Proving Temple's hypothesis for ¹A₁, ³A₁ and ³E in LiH₃⁴⁺ (regular tetrahedron, R = 1.5 bohr)

Two electrons move in the continuum around fixed nuclei: Li, H(1), H(2) and H(3) form a regular tetrahedron of edge R, where R = 1.5. In atomic units Ĥ = h₁ + h₂ + 1/r₁₂, with h = −∇²/2 − 3/r_Li − 1/r_H(1) − 1/r_H(2) − 1/r_H(3). Energies omit the nuclear repulsion, 3·1/1.5 + 3·3/1.5 = 8. The point group is C3v, with Li at (0, 0, 0.61), H(1) at (0.87, 0, −0.61), H(2) at (−0.43, 0.75, −0.61) and H(3) at (−0.43, −0.75, −0.61). In each of the sectors ¹A₁ (totally symmetric), ³A₁ and ³E (transforming like x), the levels are E₀ ≤ E₁ ≤ …, with each multiplet counted once. How much repulsion must a bound on E₁ keep for Temple's inequality to bound E₀?

Bounds are rounded outwards (lower ones and ρ down, upper ones up). Gaps and widths come from the printed numbers, and the gaps are rounded up.

For a normalized ψ of K symmetrized correlated Gaussians, λ = ⟨Ĥ⟩ is an upper bound and r = (Ĥ − λ)ψ is the residual. If λ < ρ ≤ E₁, then (Ĥ − E₀)(Ĥ − ρ) ≥ 0, which gives Temple's E₀ ≥ λ − ‖r‖²/(ρ − λ). Even with half its kinetic energy, h is certified to stay above −12. So with T the electrons' kinetic energy and any s > 0, Ĥ + c ≥ (T + s)/2 for c = 24 + s/2. Dividing the product by Ĥ + c discounts the residual's short wavelengths, and gives the weighted bound E₀ ≥ λ − μ(ρ + c)/(ρ − λ) for a certified μ ≥ 2⟨r|(T + s)⁻¹|r⟩. Both norms are rounded up far enough to cover the rounding of λ.

The states of h below −1.46 are counted by the eigenvalues above 1 of its Birman–Schwinger kernel. Expanding that in 1540 Sturmians, with a bound on the rest, shows that eigenvalue number 14 is at most 0.94, so there are only 13: 5×a₁ + 4×e. Gaussian orbitals |i⟩ approximate those, and 2×a₁ + 2×e more, marked °, allow for correlation. Bounds on their residuals prove h ≥ Σ eᵢ|i⟩⟨i| − 1.46(1 − P), where P projects on all 19. These are the main ones used below, with their radius about the centre of charge, their mean inverse distance from each kind of centre (which shows where they sit) and their e:

orbital | √⟨r²⟩ | ⟨1/r_Li⟩ | ⟨1/r_H(1)⟩ | e
1a₁ | 0.802 | 2.95 | 0.69 | −6.538
2a₁ | 1.18 | 0.96 | 1.02 | −3.865
1e | 1.39 | 0.82 | 0.82 | −3.128
3a₁ | 1.95 | 0.86 | 0.48 | −2.434
2e | 1.9 | 0.69 | 0.65 | −2.047
4a₁ | 2.0 | 0.67 | 0.64 | −2.040
3e | 2.2 | 0.53 | 0.55 | −1.798
5a₁ | 2.5 | 0.54 | 0.49 | −1.748
4e | 2.9 | 0.45 | 0.43 | −1.550
6a₁° | 1.8 | 1.66 | 0.58 | −1.081
5e° | 1.9 | 0.92 | 0.88 | −0.820
7a₁° | 1.6 | 2.24 | 0.75 | −0.767

Without repulsion a configuration has its bare energy, the sum of its e. A state with an electron outside P is only known to lie above −6.538 − 1.46 = −7.998, a ceiling on every bound from these orbitals. Bazley's projection restores part of the repulsion: by Cauchy–Schwarz, 1/r₁₂ is at least the operator that is (Q r₁₂ Q)⁻¹ on a set Q of configurations and 0 elsewhere, so that replacement lowers every level. A bound is set either by an eigenvalue of the matrix inside Q or by something left outside. Q starts from the lowest two configurations. Each later step adds the lowest one outside if that holds the bound down, and otherwise the one that gains most at that step. The first few give a certificate: with their bare energies D on a diagonal and a rounded matrix M ≥ Q r₁₂ Q, completing squares in D + M⁻¹ − x leaves as many negative ones as there are eigenvalues below x. That is done with the exact M⁻¹ and shown rounded, without terms under 0.0005, and rounding M and x can leave it a little below the table's row for the same configurations. The conclusions use each table's last row, and not these short certificates. Each table also shows how far below λ the two bounds on E₀ fall with that ρ, rounded up.

¹A₁ has 7·8/2 (a₁⊗a₁) + 6·7/2 (e⊗e) = 49 configurations. With K = 128 (77 s), λ = −11.3999772, ‖r‖² = 0.408, s = 5, c = 26.5 and μ = 5.33×10⁻⁶.

added to Q | its bare energy | ρ set by | ρ | ρ − λ | Temple gap | weighted gap
nothing |  | 1a₁ 2a₁ | −10.403 | 0.9969772 | 0.410 | 0.0000861
(1a₁)² | −6.538 − 6.538 = −13.076 | 1a₁ 2a₁ | −10.403 | 0.9969772 | 0.410 | 0.0000861
1a₁ 2a₁ | −6.538 − 3.865 = −10.403 | Q's matrix | −9.655 | 1.7449772 | 0.234 | 0.0000515
1a₁ 4a₁ | −6.538 − 2.040 = −8.578 | Q's matrix | −9.630 | 1.7699772 | 0.231 | 0.0000509
1a₁ 7a₁° | −6.538 − 0.767 = −7.305 | Q's matrix | −9.597 | 1.8029772 | 0.227 | 0.0000500
1a₁ 5a₁ | −6.538 − 1.748 = −8.286 | Q's matrix | −9.585 | 1.8149772 | 0.225 | 0.0000497
(1e)² | −3.128 − 3.128 = −6.256 | Q's matrix | −9.580 | 1.8199772 | 0.225 | 0.0000496
all 49 |  | Q's matrix | −9.557 | 1.8429772 | 0.222 | 0.0000491

Dropping the repulsion already gives ρ > λ. For the first three, with x = −9.631:

rows of M | rows of M⁻¹, to four decimals | diagonal of D + M⁻¹ − x
0.747  −0.191  −0.047 | 1.3948  0.2036  0.0639 | −2.0502
−0.191  1.417  −0.346 | 0.2036  0.7646  0.1288 | −0.0074
−0.047  −0.346  2.128 | 0.0639  0.1288  0.4923 | 1.5453

The quadratic form is about −2.050(v₁ − 0.099v₂ − 0.031v₃)² + 1.547(v₃ + 0.087v₂)² + 0.0010v₂². Outside Q nothing is below 1a₁ 3a₁ at −8.972, so E₁ ≥ −9.631, against the table's −9.630.

³A₁ has 7·6/2 (a₁⊗a₁) + 6·5/2 (e⊗e) = 36 configurations. With K = 128 (71 s), λ = −9.687668, ‖r‖² = 0.297, s = 5, c = 26.5 and μ = 8.16×10⁻⁶.

added to Q | its bare energy | ρ set by | ρ | ρ − λ | Temple gap | weighted gap
nothing |  | 1a₁ 3a₁ | −8.972 | 0.715668 | 0.415 | 0.000200
1a₁ 2a₁ | −6.538 − 3.865 = −10.403 | 1a₁ 3a₁ | −8.972 | 0.715668 | 0.415 | 0.000200
1a₁ 3a₁ | −6.538 − 2.434 = −8.972 | 1a₁ 4a₁ | −8.578 | 1.109668 | 0.268 | 0.000132
1a₁ 4a₁ | −6.538 − 2.040 = −8.578 | Q's matrix | −8.390 | 1.297668 | 0.229 | 0.000114
1a₁ 6a₁° | −6.538 − 1.081 = −7.619 | Q's matrix | −8.363 | 1.324668 | 0.225 | 0.000112
1a₁ 7a₁° | −6.538 − 0.767 = −7.305 | Q's matrix | −8.361 | 1.326668 | 0.224 | 0.000112
2a₁ 3a₁ | −3.865 − 2.434 = −6.299 | Q's matrix | −8.358 | 1.329668 | 0.224 | 0.000112
all 36 |  | Q's matrix | −8.344 | 1.343668 | 0.222 | 0.000111

Dropping the repulsion already gives ρ > λ. For the first three, with x = −8.391:

rows of M | rows of M⁻¹, to four decimals | diagonal of D + M⁻¹ − x
1.548  −0.105  −0.288 | 0.6653  0.0407  0.0888 | −1.3467
−0.105  1.727  −0.004 | 0.0407  0.5815  0.0065 | 0.0005
−0.288  −0.004  2.160 | 0.0888  0.0065  0.4748 | 0.2878

The quadratic form is about −1.347(v₁ − 0.030v₂ − 0.066v₃)² + 0.294(v₃ + 0.031v₂)² + 0.0015v₂². Outside Q nothing is below 1a₁ 5a₁ at −8.286, so E₁ ≥ −8.391, against the table's −8.390.

³E has 7·6 (a₁⊗e) + 6·5/2 (e⊗e) = 57 configurations. With K = 128 (65 s), λ = −8.955977, ‖r‖² = 0.680, s = 5, c = 26.5 and μ = 4.05×10⁻⁵.

added to Q | its bare energy | ρ set by | ρ | ρ − λ | Temple gap | weighted gap
nothing |  | 1a₁ 2e | −8.585 | 0.370977 | 1.84 | 0.001956
1a₁ 1e | −6.538 − 3.128 = −9.666 | 1a₁ 2e | −8.585 | 0.370977 | 1.84 | 0.001956
1a₁ 2e | −6.538 − 2.047 = −8.585 | 1a₁ 3e | −8.336 | 0.619977 | 1.10 | 0.001187
1a₁ 3e | −6.538 − 1.798 = −8.336 | 1a₁ 4e | −8.088 | 0.867977 | 0.784 | 0.000860
1a₁ 4e | −6.538 − 1.550 = −8.088 | Q's matrix | −8.039 | 0.916977 | 0.742 | 0.000816
1a₁ 5e° | −6.538 − 0.820 = −7.358 | Q's matrix | −8.014 | 0.941977 | 0.722 | 0.000795
3a₁ 2e | −2.434 − 2.047 = −4.481 | Q's matrix | −8.012 | 0.943977 | 0.721 | 0.000794
all 57 |  | Q's matrix | −8.002 | 0.953977 | 0.713 | 0.000786

Dropping the repulsion already gives ρ > λ. For the first three, with x = −8.04:

rows of M | rows of M⁻¹, to four decimals | diagonal of D + M⁻¹ − x
1.564  −0.209  −0.072 | 0.6500  0.0724  0.0213 | −0.9760
−0.209  1.876  0.000 | 0.0724  0.5411  0.0024 | −0.0039
−0.072  0.000  2.195 | 0.0213  0.0024  0.4563 | 0.1603

The quadratic form is about −0.976(v₁ − 0.074v₂ − 0.022v₃)² + 0.161(v₃ + 0.025v₂)² + 0.0014v₂². Outside Q nothing is below 1a₁ 4e at −8.088, so E₁ ≥ −8.088.

Below, E₀ is enclosed by λ and the smallest gap. Separate Ritz calculations bound E₁ from above. The width of E₀'s enclosure is given relative to the ionization energy (the ion's ground energy, from a separate trial function, less this level's upper bound: −6.537 + 11.399 = 4.862 for ¹A₁, −6.537 + 9.687 = 3.150 for ³A₁, −6.537 + 8.955 = 2.418 for ³E).

sector | leading configurations of E₀ → E₁ (uncertified) | E₀ | width | E₁ | E₁ − E₀
¹A₁ | (1a₁)² (95%) → 1a₁ 2a₁ (93%) | [−11.4000263, −11.3999772] | 0.0010% | [−9.557, −9.485] | [1.842, 1.916]
³A₁ | 1a₁ 2a₁ (99%) → 1a₁ 3a₁ (98%) | [−9.687779, −9.687668] | 0.0035% | [−8.344, −8.309] | [1.343, 1.379]
³E | 1a₁ 1e (98%) → 1a₁ 2e (97%) | [−8.956763, −8.955977] | 0.033% | [−8.002, −7.955] | [0.953, 1.002]

The second Ritz value of ψ's Gaussians, −9.470 in ¹A₁, −8.300 in ³A₁ and −7.938 in ³E, is above E₁ and would be a false ρ. The lowest triplet is ³A₁, as the same methods give ³E ≥ −8.956763 and at least −7.998 in every other sector.